Delsarte–Yudin bounds for 84 particles on the sphere S³ with the inverse-cube repulsion 1/r³

N = 84 classical particles lie on the unit sphere in ℝ⁴, and r is the chord between two. The energy E sums 1/r³ over all 3486 pairs, and E₀ is its minimum.

Bounds are rounded outwards (lower ones down, upper ones up). Gaps come from the printed bounds.

With t = x·y = 1 − r²/2, a pair has f(t) = 1/(2 − 2t)^(3/2). The zonal polynomials of S³ are P₁ = t, P₂ = (4t² − 1)/3, P₃ = 2t³ − t, P₄ = (16t⁴ − 12t² + 1)/5, P₅ = (16t⁵ − 16t³ + 3t)/3, P₆ = (64t⁶ − 80t⁴ + 24t² − 1)/7, P₇ = 16t⁷ − 24t⁵ + 10t³ − t, … By the addition theorem, each structure factor S_k = 1 + (1/42) Σ_pairs P_k(t) is a sum of squares. For h = Σ c_k P_k,
E = 3528 c₀ − 42 h(1) + Σ_pairs (f − h) + 42 Σ_(k≥1) c_k S_k,
so E₀ ≥ 3528 c₀ − 42 h(1) if h ≤ f and c₁, c₂, … ≥ 0.

Where should h touch f? The uniform moments are ⟨t^j⟩ = 0, 1/4, 0, 1/8, 0, 5/64, 0, 7/128, 0, … If S₁ to S_m vanished, a particle's 83 partners would have Σ t^j = 84⟨t^j⟩ − 1 = −1, 20, −1, 19/2, −1, 89/16, −1, 115/32, −1, … up to j = m. Rule m, the Gauss or Radau quadrature for these sums, puts w partners at each root t of a polynomial. As f's derivatives are nonnegative, its Hermite interpolant there is an h ≤ f. Each has c_k ≥ 0, and proves E₀ ≥ 42 Σ w f. The last column is the rule's own 1 + Σ w P_(m+1)(t), which no real configuration can make negative. All entries are calculated from the unrounded t and w.
m | polynomial | t (w) | f(t) | lower bound | S_(m+1)
1 | 83t + 1 | −0.012 (83) | 0.3473 | 1210 | −27
2 | (t + 1)(82t − 19) | −1 (16.43), 0.232 (66.57) | 0.1250, 0.5250 | 1554 | −29
3 | 79t² + 3t − 19 | −0.510 (40.91), 0.472 (42.09) | 0.1906, 0.9210 | 1955 | −15
4 | (t + 1)(114t² − 32t − 19) | −1 (5.79), −0.291 (45.61), 0.572 (31.6) | 0.1250, 0.2409, 1.263 | 2168 | −16
5 | 70t³ + 6t² − 33t − 1 | −0.716 (20.09), −0.030 (40.78), 0.661 (22.13) | 0.1573, 0.3381, 1.788 | 2373 | −9.3
6 | (t + 1)(256t³ − 66t² − 96t + 11) | −1 (2.64), −0.556 (26.52), 0.110 (36.22), 0.704 (17.62) | 0.1250, 0.1822, 0.4210, 2.194 | 2480 | −9.0
7 | 216t⁴ + 40t³ − 147t² − 15t + 11 | −0.820 (10.69), −0.346 (28.43), 0.243 (29.84), 0.738 (14.04) | 0.1440, 0.2263, 0.5368, 2.635 | 2561.1 | −5.0
8 | (t + 1)(880t⁴ − 112t³ − 528t² + 42t + 33) | −1 (1.34), −0.709 (15.24), −0.227 (27.91), 0.310 (26.03), 0.752 (12.48) | 0.1250, 0.1583, 0.2603, 0.6173, 2.869 | 2591.9 | −3.2
9 | 464t⁵ + 240t⁴ − 368t³ − 144t² + 51t + 9 | −0.892 (5.14), −0.587 (16.83), −0.142 (25.65), 0.345 (23.55), 0.758 (11.83) | 0.1358, 0.1769, 0.2898, 0.6671, 2.970 | 2602.2 | 1.8
At m = 10, the rule has a root outside (−1, 1). Rule 9 has S₁₁ = 8.4, S₁₂ = −0.17, S₁₃ = −4.2, S₁₄ = 1.8, S₁₅ = 0.72.

For an explicit h of degree 6, round the nodes to −1, −0.6, −0.6, 0.1, 0.1, 0.7, 0.7 (doubled where h is tangent). Calculated unrounded and shown to 4 decimals, f's divided differences are
order 0: 0.125, 0.1747, 0.1747, 0.4141, 0.4141, 2.1517, 2.1517
order 1: 0.1242, 0.1638, 0.342, 0.6901, 2.896, 10.7583
order 2: 0.0989, 0.2546, 0.4974, 3.6763, 13.1039
order 3: 0.1416, 0.3468, 2.4454, 15.7126
order 4: 0.1866, 1.6143, 10.2055
order 5: 0.8398, 6.6087
order 6: 3.3934
h = 0.125 + 0.1242(t + 1) + 0.0989(t + 1)(t + 0.6) + 0.1416(t + 1)(t + 0.6)² + 0.1866(t + 1)(t + 0.6)²(t − 0.1) + 0.8398(t + 1)(t + 0.6)²(t − 0.1)² + 3.3934(t + 1)(t + 0.6)²(t − 0.1)²(t − 0.7)
= 0.3473 + 0.6402t + 0.3615t² − 0.9643t³ + 0.95t⁴ + 5.2513t⁵ + 3.3934t⁶
= 0.8215 + 1.799 P₁ + 2.2371 P₂ + 2.1435 P₃ + 1.6224 P₄ + 0.9846 P₅ + 0.3712 P₆.
Here f − h = (t + 1)(t + 0.6)²(t − 0.1)²(t − 0.7)² f⁽⁷⁾(ξ)/5040 ≥ 0, h(1) = 9.9793 and E₀ ≥ 2479.

Rule 9 violates S₁₂ ≥ 0. Linear programs go further, with h ≤ f proved in interval arithmetic.
degree | k > 9 held at S_k ≈ 0 | nearest shells t (w) with w ≥ 0.01, uncertified | lower bound | next S_k ≤ −0.002 (k ≤ 28) | seconds
12 | 12 | −0.141 (25.62), 0.345 (23.53), 0.758 (11.83) | 2602.2 | S₁₃ = −4.3 | 0.08
13 | 13 | −0.05 (17.85), 0.36 (21.96), 0.759 (11.65) | 2604.2 | S₁₄ = −1.9 | 0.1
14 | 12, 13, 14 | 0.018 (13.58), 0.369 (20.84), 0.76 (11.57) | 2605.0 | S₁₅ = −2.9 | 0.1
15 | 12, 13, 14, 15 | 0.138 (11.26), 0.389 (17.79), 0.761 (11.44) | 2606.1 | S₁₆ = −0.90 | 0.1
28 | 12, 13, 14, 15, 16, 20, 24, 25 | 0.178 (11.2), 0.397 (16.35), 0.761 (11.4) | 2606.4 | – | 0.2

The best of 1000 numerical descents has, numerically, 26 kinds of site, with t from −0.999 to 0.824. Its verified energy gives 2606.4 ≤ E₀ ≤ 2619.4. Relative to the upper bound, the gap is 54% at degree 1, 41% at 2, 25% at 3, 17% at 4, 9.4% at 5, 5.3% at 6, 2.2% at 7, 1.0% at 8, 0.66% at 9, 0.66% at 12, 0.58% at 13, 0.55% at 14, 0.51% at 15 and 0.50% at 28.

Of the remaining gap of 13.0, Σ (f − h) supplies 55.5% (all shares are uncertified, and from unrounded values). Here the trial's pairs are assigned to the relaxed optimum's nearest shell in t, for the first 7 of 10:
r | partners, relaxed | partners, trial | share of gap
0.691 | 11.4 | 11.86 | 49.6%
1.098 | 16.4 | 15.5 | 5.2%
1.282 | 11.2 | 12 | 0.1%
1.455 | 2.00 | 4.36 | under 0.1%
1.540 | 19.6 | 16.93 | under 0.1%
1.710 | 6.59 | 6.07 | under 0.1%
1.772 | 4.03 | 6.07 | under 0.1%
The S_k supply 44.5%, with 13.4% from those that the next table leaves out. Forbidding P_k at degree 28 adds the last column to the relative gap. A 0 means zero within the solvers' tolerance.
k | c_k | relaxed S_k | trial S_k | share of gap | loss
1 | 2.18 | 0 | 0 | 0% | 75%
2 | 2.95 | 0 | 0.0025 | 2.4% | 49%
5 | 2.22 | 0 | 0.010 | 7.3% | 14%
7 | 0.851 | 0 | 0.0064 | 1.8% | 4.3%
8 | 0.375 | 0 | 0.018 | 2.2% | 1.3%
9 | 0.103 | 0 | 0.15 | 5.1% | 0.28%
10 | 0 | 3.5 | 4.5 | 0% | 0
11 | 0 | 4.8 | 2.4 | 0% | 0
12 | 0.0311 | 0 | 0.61 | 6.1% | 0.019%
13 | 0.0514 | 0 | 0.37 | 6.2% | 0.12%

No slack term can exceed the gap, so a ground state has every r ≥ 0.34 (by interval bounds on the last f − h; the trial's least is 0.594) and S₁ ≤ 13.0/(42c₁) ≤ 0.15, or |Σx| ≤ 3.6.